Deep tunnelling of CD₃ in 1-propanethiol

The CD₃ group of 1-propanethiol (SMILES CCCS), with the dihedrals S–C–C–C near 175° and C–C–S–H near 65°, turns about its C–C bond. In cm⁻¹, on 2π-periodic functions,

H = −3.44 d²/dφ² + V, V = 1055(1 − cos 3φ)/2 + 4(1 − cos 6φ)/2.

V was fitted to MP2/def2-TZVP energies along a relaxed scan, and F = 3.44 comes from the reduced moment of inertia; the rounded numbers define H.

The ground state, of energy E₀, has period 2π/3. The lowest level whose state gains a phase exp(2πi/3) over that angle lies higher by δ. Bound δ without subtracting two energies. All claims are about this model, not about experiment.

Bounds on E₀, δ and the integrals M and R are rounded outwards (lower ones down, upper ones up), but the tabulated q± and ψ± to the nearest. Ratios, percentages and bounds on δ come from the printed numbers.

Put θ = 3φ, let ψ be the ground state, and write M = ∫ψ² dθ and R = ∫ψ⁻² dθ over one period. Write the other state as fψ, with f(θ + 2π) = exp(2πi/3)f(θ). Then δ = min 30.96∫ψ²|f′|²/∫ψ²|f|². Over any period f changes by √3|f|, so by Cauchy–Schwarz 3|f|² ≤ R∫ψ²|f′|², and δ ≥ 92.88/(MR). Since 4·4 < 1055, V rises all the way from θ = 0 to π, and ψ falls. Now try f = 1 + (exp(2πi/3) − 1)t, with t(θ) = R⁻¹∫₀^θ ψ⁻². It has |f|² = 1 − 3t(1 − t), and ψ²t ≤ θ/R up to π, so ∫ψ²|f|² ≥ M − 3π²/R and δ ≤ 92.88/(MR − 3π²).

A rough E₀ is enough. With c = cos θ, exp(2.8c) has local energy 288.7736 − 440.812c + 238.7264c² ≥ 85.2, which is Barta's lower bound. The state cos^10(θ/2) has ⟨c⟩ = 10/11 and energy 30.96·10²/76 + 1055/22 + 4·21/(11·12) ≈ 40.74 + 47.95 + 0.64. So 85.2 ≤ E₀ ≤ 89.4.

Start at the barrier top with ψ = 1, ψ′ = 0, and follow ψ″ = qψ, q = (V − E₀)/30.96, into the well. By Sturm's comparison a larger q makes ψ larger. On 6 steps of 30°, use q₊ = (max V − 85.2)/30.96 or q₋ = (min V − 89.4)/30.96, with values of ψ± at each step's end:

θ | V | q₋ | q₊ | ψ₋ | ψ₊
180° to 150° | 1055.0 to 985.3 | 28.94 | 31.32 | 8.39 | 9.40
150° to 120° | 985.3 to 794.3 | 22.77 | 29.07 | 108 | 161
120° to 90° | 794.3 to 531.5 | 14.28 | 22.90 | 883 | 2090
90° to 60° | 531.5 to 266.8 | 5.728 | 14.42 | 3920 | 17200
60° to 30° | 266.8 to 71.7 | −0.5726 | 5.864 | 8590 | 77500
30° to 0° | 71.7 to 0.0 | −2.888 | −0.4370 | held | 173000

The first entries are cosh(5.379π/6) and cosh(5.597π/6). ψ₋ is held constant from the step on which it would turn down, since the true ψ keeps rising. Integrating exactly, M ≤ 2∫ψ₊² ≤ 1.98×10¹⁰ and R ≤ 2∫ψ₋⁻² ≤ 0.372, which already proves δ ≥ 1.26×10⁻⁸ cm⁻¹. The table refines the steps, and its starred rows use 88.984 ≤ E₀ ≤ 88.985, from 13 plane waves and a Schur complement.

steps | M | R | δ | upper/lower | time
6 | [1.26×10⁸, 1.98×10¹⁰] | [0.357, 0.372] | [1.26×10⁻⁸, 2.07×10⁻⁶] | 160 | 1 ms
20 | [8.72×10⁸, 4.18×10⁹] | [0.3576, 0.3602] | [6.16×10⁻⁸, 2.98×10⁻⁷] | 4.8 | 2 ms
100 | [1.58×10⁹, 2.37×10⁹] | [0.3580, 0.3591] | [1.09×10⁻⁷, 1.65×10⁻⁷] | 1.51 | 8 ms
500 | [1.78×10⁹, 2.11×10⁹] | [0.35809, 0.35894] | [1.22×10⁻⁷, 1.46×10⁻⁷] | 1.20 | 40 ms
2500 | [1.82×10⁹, 2.06×10⁹] | [0.35811, 0.35892] | [1.25×10⁻⁷, 1.43×10⁻⁷] | 1.14 | 200 ms
2500* | [1.846×10⁹, 1.868×10⁹] | [0.358823, 0.358835] | [1.385×10⁻⁷, 1.403×10⁻⁷] | 1.013 | 200 ms
20000* | [1.8556×10⁹, 1.8584×10⁹] | [0.3588283, 0.3588300] | [1.3928×10⁻⁷, 1.3950×10⁻⁷] | 1.0016 | 1.3 s

At 2500 steps the rough E₀ accounts for 90% of ln(upper/lower). In the end E₀ is known to 0.001 cm⁻¹ and δ to 2.2×10⁻¹⁰, or 0.16% of itself; subtraction would need both levels to 12 digits (uncertified, it gives 1.3939×10⁻⁷). Half a tunnelling period of the CD₃ group in 1-propanethiol is about 0.00012 s. Mathieu's deep-well formula 185.76·√(2/π)·s^(3/4)·exp(−4√s), with s = 1055/30.96 ≈ 34.0762 and the term 4(1 − cos 6φ)/2 ignored, gives 1.51×10⁻⁷, or 1.08 times the lower bound.

Gaps and ratios use the printed bounds unless stated. Intermediate decimals and uncertified values are each rounded from full precision. The final bounds are the row with 20000 steps, and the worked staircase is the first row.